A one-dimensional mixture of two Bose gases and two Fermi gases with contact repulsion

Spinless particles fill an infinite line, with ħ = 1, total density 1 and pair potentials λc δ(x − x′). We bound the ground-state energy per particle, E, at λ = 0.02, 0.1, 1 and 10.

Species | Density | Mass | c with A | c with B | c with C | c with D
A (boson) | 0.1 | 1 | 6 | 3 | 1 | 4
B (boson) | 0.7 | 1.25 | 3 | 4 | 1 | 4
C (fermion) | 0.1 | 2 | 1 | 1 | – | 2
D (fermion) | 0.1 | 5 | 4 | 4 | 2 | –

Bounds on E and e(γ) are rounded outwards (lower ones down, upper ones up). Gaps come from the printed numbers.

A Lieb–Liniger gas of density n, inverse mass μ and coupling g has the energy density μn³e(γ)/2, with γ = g/(μn). Here e rises from γ at weak coupling to π²/3, and is enclosed from its integral equation, at the unrounded γ. The lowest state of any symmetry is bosonic, so this is a lower bound for any set of species that share μ and g. Split H into such pieces, where the μ's of those that hold a species add to at most its 1/mass, and the g's of those that hold a pair to at most its λc. The pieces' energies add to a lower bound. Like fermions never meet, so their coupling counts as ∞.

λ | Piece | n | μ | g | γ | e(γ) ≥ | Energy
0.02 | ABCD | 1 | 0.072 | 0.02 | 0.278 | 0.2206 | 0.00794
0.02 | ABD | 0.9 | 0.127 | 0.036 | 0.315 | 0.2463 | 0.01140
0.02 | AB | 0.8 | 0.1 | 0.0038 | 0.0475 | 0.04325 | 0.00111
0.02 | CD | 0.2 | 0.001 | 0.02 | 100 | 3.162 | 0.00001
0.02 | A | 0.1 | 0.701 | 0.0602 | 0.859 | 0.5679 | 0.00020
0.02 | B | 0.7 | 0.501 | 0.0202 | 0.0576 | 0.05194 | 0.00446
0.02 | C | 0.1 | 0.427 | ∞ | ∞ | 3.289 | 0.00070
So E ≥ 0.0258. Unused coupling: AB 0.0002, AD 0.024, BD 0.024.
0.1 | ABCD | 1 | 0.13 | 0.1 | 0.769 | 0.5206 | 0.03384
0.1 | ABD | 0.9 | 0.07 | 0.061 | 0.968 | 0.6235 | 0.01591
0.1 | AB | 0.8 | 0.36 | 0.139 | 0.483 | 0.3552 | 0.03274
0.1 | A | 0.1 | 0.44 | 0.3 | 6.82 | 2.021 | 0.00044
0.1 | B | 0.7 | 0.24 | 0.1 | 0.595 | 0.4230 | 0.01741
0.1 | C | 0.1 | 0.37 | ∞ | ∞ | 3.289 | 0.00061
So E ≥ 0.1009. Unused coupling: AD 0.239, BD 0.239, CD 0.1.
1 | ABCD | 1 | 0.2 | 0.988 | 4.94 | 1.758 | 0.1758
1 | ABC | 0.9 | 0.0034 | 0.0116 | 3.79 | 1.540 | 0.0019
1 | AB | 0.8 | 0.44 | 2.0004 | 5.68 | 1.874 | 0.2111
1 | A | 0.1 | 0.3566 | 3 | 84.1 | 3.138 | 0.0006
1 | B | 0.7 | 0.1566 | 1 | 9.12 | 2.244 | 0.0603
1 | C | 0.1 | 0.2966 | ∞ | ∞ | 3.289 | 0.0005
So E ≥ 0.450. Unused coupling: AC 0.0004, AD 3.012, BC 0.0004, BD 3.012, CD 1.012.
10 | ABCD | 1 | 0.2 | 4.5 | 22.5 | 2.778 | 0.2778
10 | ABC | 0.9 | 0.3 | 5.5 | 20.4 | 2.732 | 0.2987
10 | AB | 0.8 | 0.3 | 20 | 83.3 | 3.137 | 0.2409
10 | A | 0.1 | 0.2 | 30 | 1500 | 3.281 | 0.0003
So E ≥ 0.817. Unused coupling: AD 35.5, BB 10, BD 35.5, CD 15.5.

From above, a group of species shares one Lieb–Liniger wavefunction, with μ averaged over its particles and g over its pairs. Groups that overlap are independent, and add the mean field λc n n′ for each two of their species. Separate domains divide the line; n is then the density inside one, and its energy is weighted by its share.

λ | Group | Domain (share) | n | μ | g | γ | e(γ) ≤ | Energy
0.02 | AB | 1 (1) | 0.8 | 0.825 | 0.07625 | 0.116 | 0.09974 | 0.02107
0.02 | C | 1 (1) | 0.1 | 0.5 | ∞ | ∞ | 3.290 | 0.00082
0.02 | D | 1 (1) | 0.1 | 0.2 | ∞ | ∞ | 3.290 | 0.00033
Mean field adds 0.00840, so E ≤ 0.0307.
0.1 | AB | 1 (1) | 0.8 | 0.825 | 0.38125 | 0.578 | 0.4127 | 0.08716
0.1 | C | 1 (1) | 0.1 | 0.5 | ∞ | ∞ | 3.290 | 0.00082
0.1 | D | 1 (1) | 0.1 | 0.2 | ∞ | ∞ | 3.290 | 0.00033
Mean field adds 0.04200, so E ≤ 0.1304.
1 | AB | 1 (0.91) | 80/91 | 0.825 | 61/16 | 5.26 | 1.811 | 0.4619
1 | C | 1 (0.91) | 10/91 | 0.5 | ∞ | ∞ | 3.290 | 0.0010
1 | D | 2 (0.09) | 10/9 | 0.2 | ∞ | ∞ | 3.290 | 0.0406
Mean field adds 0.0879, so E ≤ 0.592.
10 | AB | 1 (0.84) | 20/21 | 0.825 | 38.125 | 48.5 | 3.036 | 0.9087
10 | C | 2 (0.09) | 10/9 | 0.5 | ∞ | ∞ | 3.290 | 0.1015
10 | D | 3 (0.07) | 10/7 | 0.2 | ∞ | ∞ | 3.290 | 0.0671
So E ≤ 1.078.

Method | λ = 0.02 | λ = 0.1 | λ = 1 | λ = 10
E ≥, pieces of one species (0.03 s per λ) | 0.0181 | 0.0694 | 0.285 | 0.429
E ≥, pieces of up to two species (0.09 s) | 0.0233 | 0.0929 | 0.404 | 0.638
E ≥, pieces of up to three species (0.2 s) | 0.0257 | 0.1005 | 0.449 | 0.813
E ≥, pieces of up to four species (0.2 s) | 0.0258 | 0.1009 | 0.450 | 0.817
E ≤, all independent | 0.0308 | 0.1325 | 0.916 | 6.730
E ≤, one group | 1.2009 | 1.2009 | 1.201 | 1.201
E ≤, all apart | 0.0652 | 0.1908 | 0.698 | 1.083
E ≤, best grouping | 0.0307 | 0.1304 | 0.592 | 1.078
best gap/upper bound | 16% | 23% | 24% | 24%